Building the Kantorovich potential of five electrons on 9 sites of a square lattice

A finite lattice model has five electrons, at most one per site. The sites are A (0,0), B (1,0), C (2,0), D (0,1), E (1,1), F (2,1), G (0,2), H (1,2), J (2,2):

  A B C
  D E F
  G H J

The gate-screened pair energy 120(1/r − 1/√(r² + 9)) is rounded to w = 82, 49, 27, 22, 13 at squared distances r² = 1, 2, 4, 5, 8. The mean occupations are ρ = A 0.8, B 0.6, C 0.8, D 0.4, E 0.6, F 0.2, G 0.8, H 0.2, J 0.6. A plan is a mixture of configurations (lists of occupied sites) with these means, and V is the least mean repulsion of any plan. No quantum state with these occupations has less.

The pair energies are
   B  C  D  E  F  G  H  J
A 82 27 82 49 22 27 22 13
B    82 49 82 49 22 27 22
C       22 49 82 13 22 27
D          82 27 82 49 22
E             82 49 82 49
F                22 49 82
G                   82 27
H                      82

Given any potential u on the sites, call a configuration's repulsion minus its sum of u its net energy. If c is the lowest of the 126 net energies, averaging gives V ≥ c + Σ u_i ρ_i. Start from the potential of ρ less the one unit of charge nearest the site (its own first), rounded: u = A 155, B 213, C 140, D 207, E 229, F 184, G 128, H 179, J 105. The lowest is ABDFH, with c = 458 − 155 − 213 − 207 − 184 − 179 = −480, so V ≥ −480 + 822 = 342.

If every lowest configuration has at most k electrons in a set S, but ρ(S) > k, raising u on S by δ gains δ(ρ(S) − k), until a fuller configuration ties. Each step scans many sets for an S with a large gain. It lists the configurations that are lowest, then one that ties with them soonest and its present net energy.
1. S = ABCEG has ρ = 3.6 but gets 2 from ABDFH. ABFGH has 3 there, at 404 − 155 − 213 − 184 − 128 − 179 = −455, so δ = 25. Now u = (180, 238, 165, 207, 254, 184, 153, 179, 105), c = −530, V ≥ 382.
2. S = BCDG has ρ = 2.6 but gets 2 from ABDFH, ABFGH. BCDFH has 3 there, at 458 − 238 − 165 − 207 − 184 − 179 = −515, so δ = 15. Now u = (180, 253, 180, 222, 254, 184, 168, 179, 105), c = −560, V ≥ 391.
3. S = ABCE has ρ = 2.8 but gets 2 from ABDFH, ABFGH, BCDFH, BCDGJ. ACEGJ has 3 there, at 330 − 180 − 180 − 254 − 168 − 105 = −557, so δ = 3. Now u = (183, 256, 183, 222, 257, 184, 168, 179, 105), c = −566, V ≥ 393.4.
4. S = BE has ρ = 1.2 but gets 1 from ABDFH, ABFGH, ACEGJ, BCDFH, BCDGJ. ABCEG has 2 there, at 482 − 183 − 256 − 183 − 257 − 168 = −565, so δ = 1. Now u = (183, 257, 183, 222, 258, 184, 168, 179, 105), c = −567, V ≥ 393.6.

The lowest configurations can now be mixed into ρ, and such a plan attains the bound:
probability | configuration | repulsion | sum of u
0.4 | ACEGJ | 27 + 49 + 27 + 13 + 49 + 13 + 27 + 49 + 49 + 27 = 330 | 897
0.2 | ABCEG | 82 + 27 + 49 + 27 + 82 + 82 + 22 + 49 + 13 + 49 = 482 | 1049
0.2 | ABDFH | 82 + 82 + 22 + 22 + 49 + 49 + 27 + 27 + 49 + 49 = 458 | 1025
0.2 | BCDGJ | 82 + 49 + 22 + 22 + 22 + 13 + 27 + 82 + 22 + 27 = 368 | 935
Hence V = 0.4·330 + 0.2·482 + 0.2·458 + 0.2·368 = 393.6, which is 89.44 below the mean field, Σ_{i<j} w_ij ρ_i ρ_j = 483.04. Relative to that 89.44, the gap was 58% initially, 13% after step 1, 2.9% after step 2 and 0.22% after step 3.